Where Temple's bound loses for ¹A₁, ³B₂ and ¹B₂ in He₃H⁵⁺ (75° rhombus, R = 1.25 bohr)

Two electrons move in the continuum around fixed nuclei: He(1), He(2), He(3) and H go round a rhombus of side R, whose angle at He(1) is 75°, where R = 1.25. In atomic units Ĥ = h₁ + h₂ + 1/r₁₂, with h = −∇²/2 − 2/r_He(1) − 2/r_He(2) − 2/r_He(3) − 1/r_H. Energies omit the nuclear repulsion, 2·2/1.25 + 2·4/1.25 + 2/1.522 + 4/1.983 ≈ 12.931. The point group is C2v, with He(1) at (0, 0.99, −0.11), He(2) at (0, 0, 0.65), He(3) at (0, −0.99, −0.11) and H at (0, 0, −0.87). In each of the sectors ¹A₁ (totally symmetric), ³B₂ (transforming like y) and ¹B₂, the levels are E₀ ≤ E₁ ≤ …, with each multiplet counted once. How is a trial function's residual spread over kinetic energy, and what does weighting it gain?

Bounds are rounded outwards (lower ones and ρ down, upper ones up), and gaps and percentages come from the printed numbers. Gaps, w and w·m are rounded up, and shares of ‖r‖² down.

Certified lower bounds on the levels of h include −6.328 (1a₁), −5.136 (1b₂), −4.600 (2a₁) and −2.662 (2b₂). Their sums bound the levels of Ĥ, as the repulsion is positive. Bazley's projection, 1/r₁₂ ≥ (Q r₁₂ Q)⁻¹ with Q spanned by the pairs of 37 orbitals, restores part of it:

sector | some low configurations without repulsion | Bazley's E₀ ≥ | Bazley's E₁ ≥
¹A₁ | (1a₁)² −12.656, 1a₁ 2a₁ −10.928, (1b₂)² −10.272 | −11.666 | −9.922
³B₂ | 1a₁ 1b₂ −11.464, 1b₂ 2a₁ −9.736, 1a₁ 2b₂ −8.990 | −10.804 | −9.073
¹B₂ | 1a₁ 1b₂ −11.464, 1b₂ 2a₁ −9.736, 1a₁ 2b₂ −8.990 | −10.449 | −8.915

For a normalized ψ of K symmetrized correlated Gaussians, λ = ⟨Ĥ⟩ is an upper bound and r = (Ĥ − λ)ψ is the residual. If λ < ρ ≤ E₁, then (Ĥ − E₀)(Ĥ − ρ) ≥ 0, which gives Temple's E₀ ≥ λ − ‖r‖²/(ρ − λ). Even with half its kinetic energy, h is certified to stay above −8.5. So with T the electrons' kinetic energy and any s > 0, Ĥ + c ≥ (T + s)/2 for c = 17 + s/2. Dividing the product by Ĥ + c discounts the residual's short wavelengths, and gives the weighted bound E₀ ≥ λ − μ(ρ + c)/(ρ − λ) for a certified μ ≥ 2⟨r|(T + s)⁻¹|r⟩. Both norms are rounded up far enough to cover the rounding of λ.

Both norms come from m(t) = ⟨r|exp(−tT)|r⟩, in which kinetic energies above about 1/t are damped: ‖r‖² = m(0), and μ must be at least 2∫exp(−st)m(t)dt over t > 0. That integrand is convex, so trapezoids overestimate it, and any μ ≥ Σ w·m will do. The weight w is exp(−st) times the lengths of the intervals beside t, with 2/s for the unbounded one. Each sector's first table has m for several bases, and that sum for the largest, all rounded up. Its second compares some smaller bases' gaps with their error, estimated by the height δ of their λ above the best one.

¹A₁ has ρ = −9.922, s = 2 and c = 18:

t | m, K = 16 | m, K = 64 | m, K = 256 | w | w·m
0 | 3.75 | 0.873 | 0.137 | 5.00×10⁻⁶ | 6.85×10⁻⁷
5×10⁻⁶ | not computed | not computed | 0.0101 | 2.00×10⁻⁵ | 2.02×10⁻⁷
2×10⁻⁵ | not computed | not computed | 0.00413 | 9.50×10⁻⁵ | 3.93×10⁻⁷
0.0001 | not computed | 0.115 | 0.00152 | 0.000480 | 7.30×10⁻⁷
0.0005 | 1.23 | 0.0448 | 0.000575 | 0.00190 | 1.10×10⁻⁶
0.002 | 0.490 | 0.0171 | 0.000237 | 0.00947 | 2.25×10⁻⁶
0.01 | 0.164 | 0.00478 | 7.35×10⁻⁵ | 0.0471 | 3.47×10⁻⁶
0.05 | 0.0352 | 0.000961 | 1.33×10⁻⁵ | 0.172 | 2.29×10⁻⁶
0.2 | 0.00506 | 0.000127 | 1.59×10⁻⁶ | 0.637 | 1.02×10⁻⁶
1 | 0.000255 | 5.03×10⁻⁶ | 5.85×10⁻⁸ | 0.244 | 1.43×10⁻⁸

The sum is at most 1.22×10⁻⁵. With μ = 1.22×10⁻⁵ and λ = −11.6205049 the gap is 1.22×10⁻⁵·8.078/1.6985049 ≤ 0.0000581, against Temple's 0.137/1.6985049 ≤ 0.0807. So E₀ ∈ [−11.6205630, −11.6205049].

K | λ | δ | ‖r‖² | μ | Temple gap/δ | weighted gap/δ
4 | −11.517 | 0.104 | 7.74 | 0.209 | 47 | 10
8 | −11.581 | 0.0395 | 5.49 | 0.0887 | 84 | 11
16 | −11.609 | 0.0115 | 3.75 | 0.0260 | 193 | 11
32 | −11.6183 | 0.00220 | 1.90 | 0.00541 | 509 | 12
64 | −11.62020 | 0.000305 | 0.873 | 0.000864 | 1685 | 13

³B₂ has ρ = −9.073, s = 5 and c = 19.5:

t | m, K = 16 | m, K = 64 | m, K = 256 | w | w·m
0 | 3.13 | 0.838 | 0.152 | 5.00×10⁻⁶ | 7.60×10⁻⁷
5×10⁻⁶ | not computed | not computed | 0.00680 | 2.00×10⁻⁵ | 1.36×10⁻⁷
2×10⁻⁵ | not computed | 0.215 | 0.00269 | 9.50×10⁻⁵ | 2.56×10⁻⁷
0.0001 | not computed | 0.0603 | 0.000977 | 0.000480 | 4.69×10⁻⁷
0.0005 | 0.710 | 0.0201 | 0.000337 | 0.00190 | 6.41×10⁻⁷
0.002 | 0.308 | 0.00754 | 0.000136 | 0.00941 | 1.28×10⁻⁶
0.01 | 0.106 | 0.00237 | 4.30×10⁻⁵ | 0.0457 | 1.97×10⁻⁶
0.05 | 0.0236 | 0.000482 | 7.87×10⁻⁶ | 0.148 | 1.17×10⁻⁶
0.2 | 0.00305 | 5.69×10⁻⁵ | 8.92×10⁻⁷ | 0.203 | 1.82×10⁻⁷

The sum is at most 6.87×10⁻⁶. With μ = 6.87×10⁻⁶ and λ = −10.7899574 the gap is 6.87×10⁻⁶·10.427/1.7169574 ≤ 0.0000418, against Temple's 0.152/1.7169574 ≤ 0.0886. So E₀ ∈ [−10.7899992, −10.7899574].

K | λ | δ | ‖r‖² | μ | Temple gap/δ | weighted gap/δ
4 | −10.703 | 0.0870 | 7.81 | 0.141 | 55 | 10
8 | −10.757 | 0.0330 | 5.15 | 0.0543 | 93 | 10
16 | −10.7827 | 0.00726 | 3.13 | 0.0148 | 252 | 12
32 | −10.7888 | 0.00116 | 1.65 | 0.00260 | 829 | 14
64 | −10.78980 | 0.000157 | 0.838 | 0.000368 | 3109 | 14

¹B₂ has ρ = −8.915, s = 5 and c = 19.5:

t | m, K = 16 | m, K = 64 | m, K = 256 | w | w·m
0 | 4.21 | 0.765 | 0.153 | 5.00×10⁻⁶ | 7.65×10⁻⁷
5×10⁻⁶ | not computed | not computed | 0.0118 | 2.00×10⁻⁵ | 2.36×10⁻⁷
2×10⁻⁵ | not computed | not computed | 0.00507 | 9.50×10⁻⁵ | 4.82×10⁻⁷
0.0001 | not computed | 0.0800 | 0.00157 | 0.000480 | 7.54×10⁻⁷
0.0005 | 1.33 | 0.0329 | 0.000539 | 0.00190 | 1.03×10⁻⁶
0.002 | 0.492 | 0.0127 | 0.000222 | 0.00941 | 2.09×10⁻⁶
0.01 | 0.144 | 0.00396 | 6.90×10⁻⁵ | 0.0457 | 3.16×10⁻⁶
0.05 | 0.0318 | 0.000842 | 1.23×10⁻⁵ | 0.148 | 1.83×10⁻⁶
0.2 | 0.00462 | 8.99×10⁻⁵ | 1.28×10⁻⁶ | 0.203 | 2.60×10⁻⁷

The sum is at most 1.07×10⁻⁵. With μ = 1.07×10⁻⁵ and λ = −10.3890386 the gap is 1.07×10⁻⁵·10.585/1.4740386 ≤ 0.0000769, against Temple's 0.153/1.4740386 ≤ 0.104. So E₀ ∈ [−10.3891155, −10.3890386].

K | λ | δ | ‖r‖² | μ | Temple gap/δ | weighted gap/δ
4 | −10.272 | 0.117 | 9.56 | 0.205 | 60 | 14
8 | −10.351 | 0.0380 | 6.30 | 0.0689 | 115 | 13
16 | −10.378 | 0.0110 | 4.21 | 0.0216 | 262 | 14
32 | −10.3872 | 0.00184 | 1.96 | 0.00392 | 724 | 15
64 | −10.38878 | 0.000259 | 0.765 | 0.000622 | 2004 | 17

At most 2.72 m(t) of ‖r‖² can lie at kinetic energies T < 1/t, so the rest lies higher. That share is shown for the largest basis, using a lower bound on its ‖r‖². The table also gives the factors by which the error and the two norms fall as K grows, and the enclosure's width relative to the ionization energy (the ion's ground energy, from a separate trial function, less this level's upper bound: −6.326 + 11.620 = 5.294 for ¹A₁, −6.326 + 10.789 = 4.463 for ³B₂, −6.326 + 10.389 = 4.063 for ¹B₂).

sector | share of ‖r‖² | K | δ falls by | μ by | ‖r‖² by | width | seconds for the largest basis
¹A₁ | 1 − 2.72·0.0101/0.135 ≥ 79% at T > 200000 | 16 → 64 | 38 | 30 | 4.3 | 0.0011% | 81
³B₂ | 1 − 2.72·0.00680/0.151 ≥ 87% at T > 200000 | 16 → 64 | 46 | 40 | 3.7 | 0.00094% | 86
¹B₂ | 1 − 2.72·0.0118/0.152 ≥ 78% at T > 200000 | 16 → 64 | 42 | 35 | 5.5 | 0.0019% | 87